The vorticity at which a superconducting ring nucleates in a non-uniform field

The linearized Ginzburg–Landau operator H = (−i∇ − A)² acts on the continuum ring 2/3 < r < 1, with ∂ψ/∂r = 0 at r = 2/3 and ∂ψ/∂r = 0 at r = 1. The field is B = 14 − 16r², in the hole too, so A_φ = 7r − 4r³. Which angular factor e^(imφ) has the lowest level E, and what is E?

Bounds, including those on the potential, are rounded outwards (lower ones down, upper ones up). Gaps come from the printed numbers.

The enclosed flux is Φ = 7r² − 4r⁴ quanta, and sector m has the potential (m − Φ)²/r². Since 188/81 ≤ Φ ≤ 3.0625, any m < 2 or m > 4 has a higher potential everywhere than the nearer of those two, and can't be lowest. Put r = 2/3 + (1/3)x and call the radial function f(x). For f > 0 obeying the boundary conditions, a sector's lowest level lies within the range of Hf/f (Barta). When its numerator and denominator are expanded in x^j(1 − x)^(n − j), with n the larger degree, Hf/f is a weighted mean of the ratios of their coefficients. Numerical solutions suggest separating the sectors at 0.7.

The potential alone exceeds 0.9 for m = 4.

m = 3: Hf = [−(26244 + 26244x + 6561x²)f″ − (13122 + 6561x)f′ + (3025 − 13640x + 19006x² − 4664x³ − 6407x⁴ + 1120x⁵ + 1288x⁶ + 256x⁷ + 16x⁸)f]/(2916 + 2916x + 729x²), with f′(1) = 0 and f′(0) = 0.
  f = 16 + x² − 2x³ + x⁴, f′ = 2x − 6x² + 4x³,
  Hf/f = (−4088 + 17956x + 359609x² − 343632x³ − 158177x⁴ − 38396x⁵ + 42535x⁶ + 13366x⁷ − 7103x⁸ − 1200x⁹ + 792x¹⁰ + 224x¹¹ + 16x¹²)/(46656 + 46656x + 14580x² − 2916x³ − 2187x⁴ + 1458x⁵ + 729x⁶).
The ratios are −4088/46656 ≈ −0.088, −31100/606528 ≈ −0.051, 287317/3607092 ≈ 0.080, 3340678/12973284 ≈ 0.258, 13870720/31420629 ≈ 0.441, 32166300/53976618 ≈ 0.596, 46515969/67431771 ≈ 0.690, 42986160/61725888 ≈ 0.696, 24403680/41094459 ≈ 0.594, 7104348/19410354 ≈ 0.366, 20412/6176817 ≈ 0.003, −590490/1189728 ≈ −0.496, −118098/104976 ≈ −1.125, all below 0.7.

m = 2: Hf = [−(26244 + 26244x + 6561x²)f″ − (13122 + 6561x)f′ + (676 + 6448x + 13660x² − 9848x³ − 7055x⁴ + 1120x⁵ + 1288x⁶ + 256x⁷ + 16x⁸)f]/(2916 + 2916x + 729x²).
  f = 79 − 5x² + 6x³ − 2x⁴, f′ = −10x + 18x² − 8x³,
  Hf/f = (315844 − 41732x + 655856x² − 425638x³ − 378357x⁴ + 206784x⁵ + 50619x⁶ − 8010x⁷ + 15654x⁸ + 4208x⁹ − 1120x¹⁰ − 416x¹¹ − 32x¹²)/(230364 + 230364x + 43011x² + 2916x³ + 8019x⁴ − 1458x⁵ − 1458x⁶).
The ratios are 315844/230364 ≈ 1.37, 3748396/2994732 ≈ 1.25, 21042508/17781039 ≈ 1.18, 73323342/63783126 ≈ 1.15, 174761421/154009998 ≈ 1.13, 296936568/263797398 ≈ 1.13, 365439951/328774626 ≈ 1.11, 325963764/300492342 ≈ 1.08, 208157931/199938456 ≈ 1.04, 92597580/94465278 ≈ 0.98, 27274077/30086559 ≈ 0.91, 4815774/5799924 ≈ 0.83, 393660/511758 ≈ 0.77, all above 0.7.

So the ground state has m = 3. Polynomials fitted to flatten Hf/f about the numerical energies, checked exactly, for it and for m = 2, which lies about 0.923 higher:
degree | E ≥ | E ≤ | m = 2 level ≥ | ≤ | E's gap/splitting | seconds
3 | −0.09 | 0.64 | 0.57 | 1.30 | 0.79 | 0.01
4 | −0.02 | 0.29 | 1.006 | 1.103 | 0.34 | 0.02
6 | 0.1253 | 0.1303 | 1.0504 | 1.0520 | 0.0054 | 0.02
8 | 0.12769 | 0.12783 | 1.0511949 | 1.0512048 | 1.5e-4 | 0.03
11 | 0.12775896 | 0.12775950 | 1.051199853 | 1.051199949 | 5.9e-7 | 0.05

The candidate sectors' lowest levels are about 1.051 (m = 2), 0.128 (m = 3) and 2.105 (m = 4).

The lowest sector as B is scaled:
factor | m | lower | upper
0.3 | 1 | 0.0421 | 0.0422
0.55 | 2 | 0.3200 | 0.3201
0.85 | 2 | 0.2834 | 0.2835
1 | 3 | 0.1277 | 0.1278
1.1 | 3 | 0.1096 | 0.1097
So E is lower at factor 0.85 than at 0.55, although the field is stronger.